The saturation field of the spin-1 Heisenberg J₁–J₃ chain with single-ion anisotropy

Each site n ∈ ℤ has a spin Sₙ of length 1 (ħ = 1), and

H = H₀ − h Sᶻ_total, with H₀ = Σₙ [Sₙ·Sₙ₊₁ − 1.5 Sₙ·Sₙ₊₃ + 0.25 (Sᶻₙ)²].

Bracket h_sat, the least h at which the polarized state is a ground state.

Bounds are rounded outwards (lower ones down, upper ones up), but values after ≈ are rounded to the nearest.

The polarized state has ⟨H₀⟩ = 1 − 1.5 × 1 + 0.25 × 1 = −0.25 per site. A magnon (one spin lowered by a step) of momentum k costs h + T(k), with T(k) = 0.75 + 2 cos k − 3 cos 3k.

With u = cos k, h + T = h − 12u³ + 11u + 0.75. This is h − 0.25 at k = 0 and h + 1.75 at k = π. Over all k, the largest root in h occurs at k ≈ 0.686π. Below it a magnon lowers the energy, so h_sat ≥ h₁ = (−27 + 44√11)/36 ≈ 3.30365.

For each spin let ν = s − Sᶻ and β = S⁺/√(2s). Then, summing the quadratic form over sites, H = const + β†(h + T)β + V, with

V = Σₙ [νₙνₙ₊₁ − 1.5 νₙνₙ₊₃ + (h + 1.25) νₙ(νₙ − 1)/2].

Magnons attract through νₙνₙ₊₃, so h₁ might not suffice.

From above, H is the sum of the translates of

K = (1/3) (S₁·S₂ + S₂·S₃ + S₃·S₄) − (3/2) S₁·S₄ + (1/16) [(Sᶻ₁)² + (Sᶻ₂)² + (Sᶻ₃)² + (Sᶻ₄)²] − h[(1/4) (Sᶻ₁ + Sᶻ₂ + Sᶻ₃ + Sᶻ₄)],

whose polarized state lies below all its states with 1, 2, 3 and 4 magnons beyond h ≈ 4.3702, 3.522, 2.647 and 2.018 respectively (no larger number needs more than the highest of these), so h_sat ≤ 4.371. Adding to K the best terms that cancel between translates gives 3.30366.

So 3.30365 ≤ h_sat ≤ 3.30366, which is within 0.00001 of h₁. The upper bound comes from K with the best terms added, by a separate certificate that is not printed.

With coupling g on (Sᶻₙ)², the cluster S₁…S₅ confirms each h₁ as h_sat to 0.00001:

g | h₁ | reached at
0.125 | (−63 + 88√11)/72 ≈ 3.1787 | k ≈ 0.686π
0.375 | (−45 + 88√11)/72 ≈ 3.4287 | k ≈ 0.686π
0.5 | (−9 + 22√11)/18 ≈ 3.5537 | k ≈ 0.686π
0.75 | (−9 + 44√11)/36 ≈ 3.8037 | k ≈ 0.686π
1 | 11√11/9 ≈ 4.0537 | k ≈ 0.686π